# Turning a rounded numerical certificate into a proof: one C–N σ bond and one lone pair of the molecule CC1CC(=N)C1

The molecule C₅H₉N (SMILES CC1CC(=N)C1, with its heavy atoms numbered from the left). Bond lengths in Å: C4–N 1.25. We keep 4 electrons in 3 localized RHF/6-31G orbitals, and freeze the other 42. Filled in the mean field: 1 = σ(C4–N), 2 = sp(N). Empty: 3 = σ*(C4–N).

H = Σ h_pq E_pq + ½ Σ (pq|rs) (E_pq E_rs − δ_qr E_ps), where E_pq = a†_p↑ a_q↑ + a†_p↓ a_q↓. It is defined by these rounded integrals, in millihartree, with h_pq = h_qp and (pq|rs) = (qp|rs) = (rs|pq). Any others are zero.
h11 = −2907, h22 = −2264, h33 = −1389, h12 = −157, h13 = 278, h23 = 53
(11|11) = 830, (11|22) = 524, (11|33) = 742, (22|22) = 743, (22|33) = 525, (33|33) = 721
(12|12) = 32, (13|13) = 164, (23|23) = 34
(11|12) = −9, (11|13) = −47, (11|23) = −44, (22|12) = 40, (22|13) = −123, (22|23) = 12, (33|12) = −9, (33|13) = −34, (33|23) = −34
(12|13) = −23, (12|23) = −15, (13|23) = −16

Proved bounds are rounded outwards, and the gaps between them come from the printed numbers. Means, estimates and other approximate numbers below are rounded one at a time, so a list of them can miss its exact total in the last digit, and one that shows as zero may just be small.

Let E be the lowest energy of 4 electrons with total spin 0. A numerical solver can find a sum of squares that nearly equals H − L, but its output is inexact, so it proves nothing as it stands. The aim is to repair it while giving up as little of L as possible. We keep very few digits here, so that the cost of each step shows.

## A trial state

H is small enough to diagonalize numerically, so we use the ground state and its energy to choose a short trial state, allowing up to nine configurations and 30 determinants in all. For an upper bound, mix these configurations, where |↑↓2⟩ means a†_1↑ a†_2↓ a†_3↑ a†_3↓ acting on the vacuum, and so on:
φ1 = |220⟩
φ2 = |022⟩
φ3 = |202⟩
φ4 = |↑↓2⟩ − |↓↑2⟩
The determinant |220⟩ has the energy −2·2907 − 2·2264 + 830 + 743 + 4·524 − 2·32 = −6737. By the Slater–Condon rules, the lower triangle of ⟨φi|H + 6737|φj⟩ is
φ1: 0
φ2: 164, 2927
φ3: 34, 32, 2336
φ4: 32, −238, −336, 4802
Take ψ = 100 φ1 − 6 φ2 − 2 φ3 − φ4. Then ⟨ψ|H + 6737|ψ⟩ = −100714 and ⟨ψ|ψ⟩ = 10042, so E ≤ −6737 − 100714/10042 ≤ −6747.0.

## The solver's answer

Let e_pqrs = E_pq E_rs − δ_qr E_ps, n_p = E_pp and T_pq = E_pq + E_qp, with numbers in place of subscripts, as in e1123, let N count the electrons, and let S² be the square of their total spin. P_pp = a_p↓ a_p↑ and P_pq = a_q↓ a_p↑ + a_p↓ a_q↑ remove singlet pairs. R_pq = (√2 a_q↑ a_p↑, a_q↓ a_p↑ + a_q↑ a_p↓, √2 a_q↓ a_p↓) removes a triplet pair. Products of vectors are summed over their components. We give the solver a small penalty, refined over three runs, that favours using fewer operators. Here we let the solver use only the P and R and their adjoints. The solver says that H − L ≈ Σ G_XY X†Y + Z, with L = −6747.1, where
Z = (N − 4)(611 + 88 n1 + 347 n2 − 617 n3 − 126 T12 − 85 T13 − 22 T23) + 112 S²
vanishes on the states in question. G should be positive semidefinite, which would make the first part a sum of squares. It has these blocks, shown by their lower triangles.

Block 1:
P11: 7
P22: 2, 0
P33: 120, 32, 2121
P12: −1, 0, −22, 0
P13: 3, 1, 48, −1, 1
P23: −1, 0, −11, 0, 0, 0

Block 2:
P11†: 816
P22†: 30, 216
P33†: 44, 2, 2
P12†: 118, 166, 6, 144
P13†: 36, −16, 3, −22, 801
P23†: −22, 34, −1, −26, 51, 498

Block 3:
R12†: 0
R13†: 0, 525
R23†: 11, 67, 352

## What is wrong with it

First, the identity isn't exact. To find the error ε = H − L − Z − Σ G X†Y, put everything in normal order, using
P_pr†P_qs = e_pqrs + e_psrq, halved for each P with two equal indices
R_pr†R_qs = e_pqrs − e_psrq
The adjoints of P and R give the same two-electron terms, along with one-electron terms and constants from their commutators. An operator and its adjoint have the same mean in a real state, so we count them together. For example, here are a few coefficients in H, less those in Z and in each block that has them:
e1111: 415 − 4 − 3.5 − 408 = −0.5
e1113: −94 + 170 − 6 − 72 = −2
e1123: −88 + 44 + 2 + 44 = 2
e1322: −246 + 170 + 52 + 22 = −2
e1331: 164 + 112 − 1 − 801 + 525 = −1
Altogether,
ε = 9.1 − 2 E11 + 2 E12 + 6 E13 − 4 E22 − 4 E23 − 3 E33 − 0.5 e1111 − 2 e1113 + e1122 + 2 e1123 − 2 e1233 − 2 e1322 − e1331 + 0.5 e2222 + e2233

Second, an optimal G has eigenvalues at zero, and rounding pushes some of them below it. The blocks' lowest eigenvalues, rounded down and checked exactly, are −1.05, −0.66 and −0.36.

## The crudest repair

The mean of each E is at most 2 in size, and that of each e at most 4. Adding up the sizes of the coefficients gives ε ≥ 9.1 − 2·21 − 4·12 = −80.9. A block whose lowest eigenvalue is −η is at least −η Σ X†X, and each X†X is at most its largest eigenvalue:
block 1: Σ X†X ≤ 1 + 1 + 1 + 2 + 2 + 2 = 9
block 2: Σ X†X ≤ 1 + 1 + 1 + 2 + 2 + 2 = 9
block 3: Σ X†X ≤ 6 + 6 + 6 = 18
So E ≥ −6747.1 − 80.9 − 9·1.05 − 9·0.66 − 18·0.36 = −6849.87.

## Using the number of pairs

That allows every term of ε to be as bad as the limits of 2 and 4 permit, all at once, although its mean in ψ is only about 1.1. A better way is to treat ε like a Hamiltonian. For a fixed number of particles it is a constant plus a sum over pairs, with its one-particle part shared among each particle's partners. So it is at least that constant, plus the number of singlet pairs times the lowest singlet eigenvalue of that two-particle matrix, and the same for triplets. Here the electrons form 3 singlet and 3 triplet pairs, and the 2 holes 1 and 0. With the eigenvalues rounded down,
by electrons, ε ≥ 9.1 − 3·3.82 − 3·1.79 = −7.73
by holes, ε ≥ 1.1 − 3.58 = −2.48

The same method applies to the sum of the terms −η Σ X†X, whose mean in ψ is about −4.9. By electrons, it is at least −12.42 − 3·0.66 + 3·2.04 = −8.28. By holes, it is at least −9.45 + 2.88 = −6.57. So E ≥ −6747.1 − 2.48 − 6.57 = −6756.15.

## Letting the pair blocks absorb the errors

An error only matters in the directions where G is nearly zero. Elsewhere G can absorb it for nothing. The blocks of P and R are themselves a two-particle matrix for electrons, and those of their adjoints are one for holes. So add ε, and the terms −η Σ X†X of all the other blocks, to one of these before taking its lowest eigenvalues.
With block 1, by electrons, the sum is at least −3.32 − 3·2.18 + 3·0.25 = −9.11.
With blocks 2 and 3, by holes, the sum is at least −8.35 + 2.68 = −5.67.
So E ≥ −6747.1 − 5.67 = −6752.77.
We try the remaining repairs only by holes.

## Raising only the cheap diagonal entries

Adding η to every diagonal entry of a block costs η times the mean of Σ X†X. It may be cheaper to raise only the entries that its negative directions need, and among those to prefer an X†X with a small mean in ψ.
In block 1 the means are about 1.00, 1.00, 0.00, 1.99, 0.00 and 0.01. Adding 0.2 for P11, 0.9 for P22, 0.8 for P12, 3.5 for P13 and 0.9 for P23 makes it positive.
With these in place of the terms in η, the sum by holes is at least −10.4 + 2.92 = −7.48. So E ≥ −6747.1 − 7.48 = −6754.58.

## Writing out the squares instead

Another way to make a block positive is to write it as explicit squares. Complete the square on its largest diagonal entry, round the coefficients, and repeat until only rounding errors are left. Squares are positive however they are rounded, and what is left of the block joins ε.
block 1: 2121|P33 + 0.06 P11 + 0.02 P22 − 0.01 P12 + 0.02 P13 − 0.01 P23|²
With no terms in η, the sum by holes is then at least −0.9292 − 6.21 = −7.1392. So E ≥ −6747.1 − 7.1392 = −6754.2392.

## What each repair costs

| repair | loss from L, in millihartree |
| --- | --- |
| adding up the sizes | 103 |
| counting pairs | 9.05 |
| absorbing the errors | 5.67 |
| raising only the cheap entries | 7.48 |
| writing out the squares | 7.14 |

## Result

So, rounding outwards, −6752.8 ≤ E ≤ −6747.0 is proved for this Hamiltonian. The window is 5.8 millihartree wide. Diagonalizing in floating point gives E ≈ −6747.1, which isn't part of the proof.

# The same method for 3 electrons in 3 orbitals of NO at 1.16 Å

NO, with its nuclei 1.16 Å apart along z. We keep 3 electrons in 3 localized ROHF/cc-pVDZ orbitals of the doublet, and freeze the other 12. Filled in the mean field: 1 = sp(N). Half filled: 2 = πx*(N–O). Empty: 3 = πy*(N–O).

H = Σ h_pq E_pq + ½ Σ (pq|rs) (E_pq E_rs − δ_qr E_ps), where E_pq = a†_p↑ a_q↑ + a†_p↓ a_q↓. It is defined by these rounded integrals, in units of 10 millihartree, with h_pq = h_qp and (pq|rs) = (qp|rs) = (rs|pq). Any others are zero.
h11 = −212, h22 = −150, h33 = −147
(11|11) = 77, (11|22) = 59, (11|33) = 58, (22|22) = 60, (22|33) = 56, (33|33) = 63
(12|12) = 9, (13|13) = 8, (23|23) = 2

Let E be the lowest energy of 3 electrons with total spin 1/2.

## A trial state

H is small enough to diagonalize numerically, so we use the ground state and its energy to choose a short trial state, allowing up to nine configurations and 30 determinants in all. For an upper bound, mix these configurations, where |2↑0⟩ means a†_1↑ a†_1↓ a†_2↑ acting on the vacuum, and so on:
φ1 = |2↑0⟩
φ2 = |0↑2⟩
The determinant |2↑0⟩ has the energy −2·212 − 150 + 77 + 2·59 − 9 = −388. By the Slater–Condon rules, the lower triangle of ⟨φi|H + 388|φj⟩ is
φ1: 0
φ2: 8, 117
Take ψ = 50 φ1 − 3 φ2. Then ⟨ψ|H + 388|ψ⟩ = −1347 and ⟨ψ|ψ⟩ = 2509, so E ≤ −388 − 1347/2509 ≤ −388.53.

## The solver's answer

S_pq = ½ a_p† σ a_q, with σ the Pauli matrices, is a spin vector. Here we let the solver use only one-electron operators and the P and R. The solver says that H − L ≈ Σ G_XY X†Y + Z, with L = −389.31, where
Z = (N − 3)(−129.3 + 45.1 n1 + 28.2 n2 + 26.8 n3) − 2(S² − 0.75)
vanishes on the states in question. G should be positive semidefinite, which would make the first part a sum of squares. It has these blocks, shown by their lower triangles.

Block 1:
P11: 0.1
P22: 0.2, 0.6
P33: 0.7, 2, 6.4

Block 2:
R13: 0.6

Block 3:
E12: 14.5
E21: 1.7, 0.2

Block 4:
E13: 14.1
E31: 1.4, 0.1

Block 5:
S11: 10.9
S33: −0.2, 0

Block 6:
S12: 30.2
S21: −3.6, 0.4

Block 7:
S13: 31
S31: −3, 0.3

## What is wrong with it

First, the identity isn't exact. To find the error ε = H − L − Z − Σ G X†Y, put everything in normal order, using
P_pr†P_qs = e_pqrs + e_psrq, halved for each P with two equal indices
R_pr†R_qs = e_pqrs − e_psrq
E_qp†E_rs = e_pqrs + δ_qr E_ps
S_qp†S_rs = ¾ δ_qr E_ps − ¼ e_pqrs − ½ e_psrq
For example, here are a few coefficients in H, less those in Z and in each block that has them:
e1111: 38.5 − 46.6 − 0.05 + 8.175 = 0.025
e1133: 58 − 72.9 − 0.6 − 0.1 + 15.65 = 0.05
e1221: 9 − 2 − 14.7 + 7.65 = −0.05
e1331: 8 − 2 + 0.6 − 14.2 − 0.2 + 7.825 = 0.025
Altogether,
ε = −0.09 + 0.05 E22 + 0.05 E33 + 0.025 e1111 + 0.05 e1133 − 0.05 e1221 + 0.025 e1331

Second, an optimal G has eigenvalues at zero, and rounding pushes some of them below it. The blocks' lowest eigenvalues, rounded down and checked exactly, are −0.029, 0.6, 0, −0.039, −0.004, −0.029 and 0.009.

## The crudest repair

Adding up the sizes of the coefficients gives ε ≥ −0.09 − 2·0.1 − 4·0.15 = −0.89. A block whose lowest eigenvalue is −η is at least −η Σ X†X, and each X†X is at most its largest eigenvalue:
block 1: Σ X†X ≤ 1 + 1 + 1 = 3
block 4: Σ X†X ≤ 2 + 2 = 4
block 5: Σ X†X ≤ 0.75 + 0.75 = 1.5
block 6: Σ X†X ≤ 1.5 + 1.5 = 3
So E ≥ −389.31 − 0.89 − 3·0.029 − 4·0.039 − 1.5·0.004 − 3·0.029 = −390.536.

## Using the number of pairs

That allows every term of ε to be as bad as the limits of 2 and 4 permit, all at once, although its mean in ψ is only about 0.06. A better way is to treat ε like a Hamiltonian. Here the electrons form 1.5 singlet and 1.5 triplet pairs, and the 3 holes 1.5 and 1.5. With the eigenvalues rounded down,
by electrons, ε ≥ −0.09 − 1.5·0.025 + 1.5·0.05 = −0.0525
by holes, ε ≥ 0.41 − 1.5·0.188 − 1.5·0.125 = −0.0595

The same method applies to the sum of the terms −η Σ X†X, whose mean in ψ is about −0.13. By electrons, it is at least −1.5·0.131 − 1.5·0.032 = −0.2445. By holes, it is at least −0.087 − 1.5·0.102 − 1.5·0.003 = −0.2445. So E ≥ −389.31 − 0.0525 − 0.2445 = −389.607.

## Letting the pair blocks absorb the errors

The blocks of P and R are themselves a two-particle matrix for electrons, and those of their adjoints are one for holes. So add ε, and the terms −η Σ X†X of all the other blocks, to one of these before taking its lowest eigenvalues.
With blocks 1 and 2, by electrons, the sum is at least −0.09 − 1.5·0.031 + 1.5·0.018 = −0.1095.
So E ≥ −389.31 − 0.1095 = −389.4195.

## Raising only the cheap diagonal entries

In block 4 the means are about 0.01 and 1.99. Adding 0.04 for E31 makes it positive.
In block 5 the means are about 0.00 and 0.00. Adding 0.01 for S33 makes it positive.
In block 6 the means are about 0.00 and 0.75. Adding 0.03 for S21 makes it positive.
With these in place of the terms in η, the sum by electrons is at least −0.09 − 1.5·0.034 + 1.5·0.046 = −0.072. So E ≥ −389.31 − 0.072 = −389.382.

## Writing out the squares instead

block 4: 14.1|E13 + 0.1 E31|²
block 5: 10.9|S11 − 0.02 S33|²
block 6: 30.2|S12 − 0.12 S21|²
With no terms in η, the sum by electrons is then at least −0.09 − 1.5·0.033 + 1.5·0.048 = −0.0675. So E ≥ −389.31 − 0.0675 = −389.3775.

## What each repair costs

| repair | loss from L, in millihartree |
| --- | --- |
| adding up the sizes | 12.3 |
| counting pairs | 2.97 |
| absorbing the errors | 1.09 |
| raising only the cheap entries | 0.720 |
| writing out the squares | 0.675 |

## Result

So, rounding outwards, −389.38 ≤ E ≤ −388.53 is proved for this Hamiltonian. The window is 0.85 wide (about 8.5 millihartree). Diagonalizing in floating point gives E ≈ −388.54, which isn't part of the proof.

# The same method for one N–O σ bond and one lone pair of methoxyamine with its C–O–N–H7 dihedral at 60°

Methoxyamine (CH₅NO, SMILES CON), turned about its O–N bond so that the dihedral C–O–N–H7 is 60° (from 123°). Bond lengths in Å: O–N 1.43. We keep 4 electrons in 3 localized RHF/cc-pVDZ orbitals, and freeze the other 22. Filled in the mean field: 1 = σ(O–N), 2 = p(O). Empty: 3 = σ*(O–N).

H = Σ h_pq E_pq + ½ Σ (pq|rs) (E_pq E_rs − δ_qr E_ps), where E_pq = a†_p↑ a_q↑ + a†_p↓ a_q↓. It is defined by these rounded integrals, in units of 5 millihartree, with h_pq = h_qp and (pq|rs) = (qp|rs) = (rs|pq). Any others are zero.
h11 = −554, h22 = −488, h33 = −366, h13 = −76
(11|11) = 152, (11|22) = 119, (11|33) = 140, (22|22) = 154, (22|33) = 112, (33|33) = 141
(12|12) = 8, (13|13) = 41, (23|23) = 5
(11|13) = 10, (22|13) = 36, (33|13) = 1
(12|23) = 6

Let E be the lowest energy of 4 electrons with total spin 0.

## A trial state

H is small enough to diagonalize numerically, so we use the ground state and its energy to choose a short trial state, allowing up to nine configurations and 30 determinants in all. For an upper bound, mix these configurations, where |220⟩ means a†_1↑ a†_1↓ a†_2↑ a†_2↓ acting on the vacuum, and so on:
φ1 = |220⟩
φ2 = |022⟩
The determinant |220⟩ has the energy −2·554 − 2·488 + 152 + 154 + 4·119 − 2·8 = −1318. By the Slater–Condon rules, the lower triangle of ⟨φi|H + 1318|φj⟩ is
φ1: 0
φ2: 41, 343
Take ψ = 50 φ1 − 6 φ2. Then ⟨ψ|H + 1318|ψ⟩ = −12252 and ⟨ψ|ψ⟩ = 2536, so E ≤ −1318 − 12252/2536 ≤ −1322.83.

## The solver's answer

The solver says that H − L ≈ Σ G_XY X†Y + Z, with L = −1322.91, where
Z = (N − 4)(−268.5 + 78.8 n1 + 59.8 n2 + 78 n3 + 13.2 T13) + 9.4 S²
vanishes on the states in question. G should be positive semidefinite, which would make the first part a sum of squares. It has these blocks, shown by their lower triangles.

Block 1:
P11†: 8.2
P22†: 19.9, 48.3
P33†: 1.3, 3.1, 0.2
P13†: 1, 2.5, 0.2, 0.1

Block 2:
R13†: 32

Block 3:
n1: 0.2
E13: −3.9, 103
n2: −0.2, 4.5, 0.2
E31: −0.5, 12.1, 0.5, 1.4
n3: 0.2, −5.1, −0.2, −0.6, 0.3

Block 4:
E12: 0.4
E21: −3.2, 24.2
E23: 0.6, −3.8, 24.5
E32: 0, 0, 0.4, 0

Block 5:
S11: 0
S13: −0.3, 88
S22: 0, −2.7, 0.1
S31: 0, −10.3, 0.3, 1.2
S33: 0, 10, −0.3, −1.2, 1.1

Block 6:
S12: 0.5
S21: 3.7, 28.5
S23: −4.5, −34.4, 41.6
S32: 0.1, 0.6, −0.7, 0

## What is wrong with it

First, the identity isn't exact.
For example, here are a few coefficients in H, less those in Z and in each block that has them:
e1322: 72 − 26.4 − 10 − 1.2 − 34.3 = 0.1
e1331: 41 + 9.4 − 0.1 + 32 − 104.4 + 22.3 = 0.2
e1333: 2 − 26.4 − 0.4 + 11.4 + 13.2 = −0.2
e2233: 112 − 133.1 + 0.4 − 0.15 + 20.8 = −0.05
e3333: 70.5 − 70.95 − 0.1 − 0.3 + 0.825 = −0.025
Altogether,
ε = 0.01 + 0.075 E11 + 0.05 E13 + 0.1 E22 − 0.075 E33 − 0.05 e1111 − 0.05 e1113 + 0.05 e1212 + 0.05 e1221 + 0.05 e1223 − 0.05 e1232 + 0.05 e1313 + 0.1 e1322 + 0.2 e1331 − 0.2 e1333 − 0.025 e2222 − 0.05 e2233 + 0.05 e2323 − 0.025 e3333

Second, an optimal G has eigenvalues at zero, and rounding pushes some of them below it. The blocks' lowest eigenvalues, rounded down and checked exactly, are −0.073, 32, −0.065, −0.024, −0.06 and −0.034.

## The crudest repair

Adding up the sizes of the coefficients gives ε ≥ 0.01 − 2·0.3 − 4·1 = −4.59. A block whose lowest eigenvalue is −η is at least −η Σ X†X, and each X†X is at most its largest eigenvalue:
block 1: Σ X†X ≤ 1 + 1 + 1 + 2 = 5
block 3: Σ X†X ≤ 4 + 2 + 4 + 2 + 4 = 16
block 4: Σ X†X ≤ 2 + 2 + 2 + 2 = 8
block 5: Σ X†X ≤ 0.75 + 1.5 + 0.75 + 1.5 + 0.75 = 5.25
block 6: Σ X†X ≤ 1.5 + 1.5 + 1.5 + 1.5 = 6
So E ≥ −1322.91 − 4.59 − 5·0.073 − 16·0.065 − 8·0.024 − 5.25·0.06 − 6·0.034 = −1329.616.

## Using the number of pairs

That allows every term of ε to be as bad as the limits of 2 and 4 permit, all at once, although its mean in ψ is only about 0.09. A better way is to treat ε like a Hamiltonian. Here the electrons form 3 singlet and 3 triplet pairs, and the 2 holes 1 and 0. With the eigenvalues rounded down,
by electrons, ε ≥ 0.01 − 3·0.165 − 3·0.2 = −1.085
by holes, ε ≥ −0.69 + 0.138 = −0.552

The same method applies to the sum of the terms −η Σ X†X, whose mean in ψ is about −0.91. By electrons, it is at least −0.365 − 3·0.269 − 3·0.022 = −1.238. By holes, it is at least −0.78 − 0.205 = −0.985. So E ≥ −1322.91 − 0.552 − 0.985 = −1324.447.

## Letting the pair blocks absorb the errors

The blocks of P and R are themselves a two-particle matrix for electrons, and those of their adjoints are one for holes. So add ε, and the terms −η Σ X†X of all the other blocks, to one of these before taking its lowest eigenvalues.
With blocks 1 and 2, by holes, the sum is at least −1.47 + 0.324 = −1.146.
So E ≥ −1322.91 − 1.146 = −1324.056.

## Raising only the cheap diagonal entries

In block 3 the means are about 3.94, 0.03, 4.00, 1.97 and 0.06. Adding 0.01 for n1, 0.06 for n2, 0.12 for E31 and 0.09 for n3 makes it positive.
In block 4 the means are about 0.03, 0.00, 0.00 and 1.97. Adding 0.03 for E12 and 0.01 for E32 makes it positive.
In block 5 the means are about 0.00, 0.02, 0.00, 1.48 and 0.00. Adding 0.1 for S11, 0.04 for S22, 0.04 for S31 and 0.1 for S33 makes it positive.
In block 6 the means are about 0.02, 0.00, 0.00 and 1.48. Adding 0.09 for S12, 0.04 for S21 and 0.03 for S32 makes it positive.
With these in place of the terms in η, the sum by holes is at least −1.33 + 0.26 = −1.07. So E ≥ −1322.91 − 1.07 = −1323.98.

## Writing out the squares instead

block 3: 103|E13 − 0.04 n1 + 0.04 n2 + 0.12 E31 − 0.05 n3|²
block 4: 24.5|E23 + 0.02 E12 − 0.16 E21 + 0.02 E32|² + 23.6|E21 − 0.13 E12|²
block 5: 88|S13 − 0.03 S22 − 0.12 S31 + 0.11 S33|²
block 6: 41.6|S23 − 0.11 S12 − 0.83 S21 − 0.02 S32|²
With no terms in η, the sum by holes is then at least −0.52 − 1.778 = −2.298. So E ≥ −1322.91 − 2.298 = −1325.208.

## What each repair costs

| repair | loss from L, in millihartree |
| --- | --- |
| adding up the sizes | 33.5 |
| counting pairs | 7.68 |
| absorbing the errors | 5.73 |
| raising only the cheap entries | 5.35 |
| writing out the squares | 11.5 |

## Result

So −1323.98 ≤ E ≤ −1322.83 is proved for this Hamiltonian. The window is 1.15 wide (about 5.8 millihartree). Diagonalizing in floating point gives E ≈ −1322.91, which isn't part of the proof.